Replacing the long-range repulsion in a 12-dot piece of the square lattice by a short-range lower bound

The dots, with one orbital each, lie on a square grid:

         1   2
 3   4   5   6
         7   8   9  10
                11  12

The 14 nearest-neighbour bonds are 1–2, 3–4–5–6, 7–8–9–10, 11–12, 1–5, 2–6, 5–7, 6–8, 9–11 and 10–12. The Hamiltonian is H = −t Σ hᵢⱼ + U Σ nᵢ↑nᵢ↓ + Σ Vᵢⱼnᵢnⱼ, where hᵢⱼ = Σσ (c†ᵢσ cⱼσ + h.c.) hops along a bond. Here t = 1 and U = 8, so energies are in units of t. The last sum has each pair of dots once. At r spacings apart, Vᵢⱼ is 1.6/r rounded to 0.01.

E₀ is the lowest energy of this finite extended Hubbard model with three electrons. How much of the repulsion can a short-range model keep, while staying below it as an operator?

Bounds are rounded outwards (lower ones down, upper ones up), and the uniform repulsion W is rounded down. Errors come from the printed numbers.

Up to one-body terms the repulsion is ½Σᵢⱼ Vᵢⱼnᵢnⱼ, with Vᵢᵢ = U. Some of its rows are:
dot 1: 8.00, 1.60, 0.72, 1.13, 1.60, 1.13, 0.80, 0.72, 0.57, 0.44, 0.44, 0.38
dot 2: 1.60, 8.00, 0.51, 0.72, 1.13, 1.60, 0.72, 0.80, 0.72, 0.57, 0.51, 0.44
dot 3: 0.72, 0.51, 8.00, 1.60, 0.80, 0.53, 0.72, 0.51, 0.39, 0.31, 0.36, 0.30
dot 4: 1.13, 0.72, 1.60, 8.00, 1.60, 0.80, 1.13, 0.72, 0.51, 0.39, 0.44, 0.36
dot 5: 1.60, 1.13, 0.80, 1.60, 8.00, 1.60, 1.60, 1.13, 0.72, 0.51, 0.57, 0.44
dot 6: 1.13, 1.60, 0.53, 0.80, 1.60, 8.00, 1.13, 1.60, 1.13, 0.72, 0.72, 0.57

Put xᵢ = nᵢ − ρᵢ, with ρ = (0.23, 0.24, 0.14, 0.26, 0.39, 0.3, 0.2, 0.22, 0.22, 0.26, 0.23, 0.31) rounded from the density of H's numerical ground state and adjusted so that Σxᵢ = 0; all eigenvalues below are on such neutral vectors. If V − W is positive semidefinite on them, dropping ½x·(V − W)x can only lower the energy. This is Onsager's argument, and it leaves the repulsion W and a one-body potential. The simpler model's ground state, tried in the full H, also gives an upper bound. A uniform on-site W can be as large as V's least eigenvalue, 5.733, whose charge pattern is (0.28, −0.29, −0.11, 0.18, −0.54, 0.47, 0.32, −0.39, 0.15, −0.08, −0.01, 0.02). With W = 5.73, the dropped term's mean in H's numerical ground state is spread over V's eigenvectors as follows.

eigenvalue v | ⟨x²⟩ along it | ½(v − 5.73)⟨x²⟩
5.733 | 0.2764 | 0.0004
5.868 | 0.2476 | 0.017
6.099 | 0.2412 | 0.045
6.235 | 0.2357 | 0.060
6.478 | 0.2408 | 0.090
6.668 | 0.2285 | 0.107
6.865 | 0.2407 | 0.137
7.109 | 0.2048 | 0.141
8.083 | 0.1646 | 0.194
8.566 | 0.1407 | 0.200
10.590 | 0.0361 | 0.088

A small semidefinite program then chooses, for each of three ranges, a W that is positive semidefinite on neutral vectors and makes that mean nearly least, and V − W ⪰ 0 is checked exactly after rounding. The longest-ranged W is not shown. The table has each entry where some W isn't 0.

dot or pair | V | W on-site | W up to one bond
1 | 8.00 | 6.18 | 6.45
2 | 8.00 | 5.81 | 6.97
3 | 8.00 | 6.17 | 7.53
4 | 8.00 | 6.20 | 6.68
5 | 8.00 | 5.23 | 6.45
6 | 8.00 | 5.78 | 6.27
7 | 8.00 | 6.14 | 6.45
8 | 8.00 | 5.55 | 6.58
9 | 8.00 | 5.49 | 6.32
10 | 8.00 | 6.02 | 6.92
11 | 8.00 | 6.07 | 6.47
12 | 8.00 | 5.93 | 7.13
1–2 | 1.60 | 0 | 0.50
1–5 | 1.60 | 0 | 0.25
2–6 | 1.60 | 0 | 0.44
3–4 | 1.60 | 0 | 0.85
4–5 | 1.60 | 0 | 0.40
5–6 | 1.60 | 0 | 0.20
5–7 | 1.60 | 0 | 0.30
6–8 | 1.60 | 0 | 0.35
7–8 | 1.60 | 0 | 0.37
8–9 | 1.60 | 0 | 0.46
9–10 | 1.60 | 0 | 0.32
9–11 | 1.60 | 0 | 0.20
10–12 | 1.60 | 0 | 0.67
11–12 | 1.60 | 0 | 0.54

Each interacting model's energy is certified by Cholesky factorization in every spin sector, in about 0.07 s. The best determinant found gives −3.947, which is 0.360 above the last row's upper bound. Errors are measured from that bound, as shares of this correlation energy.

W | largest eigenvalue of V − W | dropped term's mean in H's state | Σ⟨nᵢ↑nᵢ↓⟩ in the simpler model | E₀ ≥ | E₀ ≤ | lower bound's error
none (Hartree) | 10.59 | 7.544 | 0.19 | −12.450 | −2.681 | 2262%
uniform on-site | 4.86 | 1.079 | 0.03 | −5.440 | −4.232 | 315%
on-site | 4.71 | 0.940 | 0.03 | −5.299 | −4.233 | 276%
up to one bond | 3.05 | 0.305 | 0.03 | −4.628 | −4.286 | 89%
up to two bonds | 2.24 | 0.115 | 0.03 | −4.429 | −4.299 | 34%
all of V | 0.00 | 0.000 | 0.02 | −4.308 | −4.307 | –

Cutting V off in the fluctuations x, while keeping the one-body potential, isn't safe. Taking U alone or U and the bonds' Vᵢⱼ as W leaves least eigenvalues of −2.27 and −1.97 in V − W, and gives energies of about −2.854 and −3.890, both above E₀.